Inner projections for two electrons in a three-dimensional trap, with truncated Coulomb repulsion

Two electrons in ℝ³ have H = ½(p₁² + p₂² + r₁² + r₂²) + V in oscillator units, with V = 8/(1 + r) at distance r. E is the lowest level with relative angular momentum 2 (a singlet) and an unexcited centre of mass.

Bounds are rounded outwards (lower ones down, upper ones up). Gaps come from the printed numbers.

Write the state as f(r) times the free r² exp(−r²/4). On f, H = 5 + K + V, and means ⟨…⟩ have the weight r⁶ exp(−r²/2). Here Krᵏ = k rᵏ − k(k + 5) rᵏ⁻², so Kr² = −14 + 2r² and Kr³ = −24r + 3r³. Its levels are 0, 2, 4, 6, … ⟨Krᵏ⟩ = 0 and ⟨r⟩ = μ = (16/5)√(2/π) ≈ 2.553231 give ⟨r²⟩ = 7, ⟨r³⟩ = 8μ, ⟨r⁴⟩ = 63, ⟨r⁵⟩ = 80μ, ⟨r⁶⟩ = 693 and ⟨r⁷⟩ = 960μ.

Schwarz's inequality gives V ≥ |g⟩⟨g|/⟨g²/V⟩ for any g. Choosing g = (K − ε)f makes this weaker repulsion solvable: it lifts as many of K's levels above ε as the quadratic form G = ⟨fg⟩ + ⟨g²/V⟩ has negative directions. Try f = 1, with Kf = 0 and 1/V = (1 + r)/8:
⟨(1 + r)f²⟩ = ⟨1 + r⟩ = 1 + μ.
So G ≈ 0.44415ε² − ε, negative from 0 to 2.251. K's next level is 2, so this proves only E − 5 ≥ 2.

At ε = 2.242, two levels must be lifted:
f = 1 − 0.118r² − 0.00329r³
g ≈ −0.59 + 0.07896r + 0.028556r² − 0.00249382r³ (used unrounded)
⟨fg⟩ ≈ −0.08482
⟨g²/V⟩ ≈ 0.02747;
f = 1 + 0.157r² − 0.0103r³
g = −4.44 + 0.2472r − 0.037994r² − 0.0078074r³
⟨fg⟩ ≈ ⟨−4.44 + 0.2472r − 0.735074r² + 0.076735r³ − 0.008511218r⁴ − 0.0008344236r⁵ + 0.00008041622r⁶⟩ ≈ −8.037899
⟨g²/V⟩ ≈ ⟨2.4642 + 2.189808r − 0.2245802r² + 0.05613r³ + 0.00601613r⁴ − 0.0002278957r⁵ + 0.00008177803r⁶ + 7.619437×10⁻⁶r⁷⟩ ≈ 8.037541.
G ≈ [[−0.05735, −8.68×10⁻⁵], [−8.68×10⁻⁵, −0.000358]] is negative definite, so E − 5 ≥ 2.242. Bazley's projection on 1, 2, 4, 8 and 16 of K's eigenfunctions gives 2.000, 2.24135, 2.24211, 2.242273 and 2.2422917.

Building f from the first n of 1, r², r³, …, with Rayleigh–Ritz in the same, encloses E − 5. Gaps are relative to V's shift of this level, about 2.24.
n | lower | upper | gap | time
2 | 2.2413 | 2.2434 | 0.094% | 8 ms
3 | 2.24209 | 2.24240 | 0.014% | 9 ms
4 | 2.242256 | 2.242306 | 0.0022% | 20 ms
6 | 2.2422918 | 2.2422937 | 8.5×10⁻⁵% | 20 ms
8 | 2.242293293 | 2.242293384 | 4.1×10⁻⁶% | 30 ms
So 7.242293293 ≤ E ≤ 7.242293384.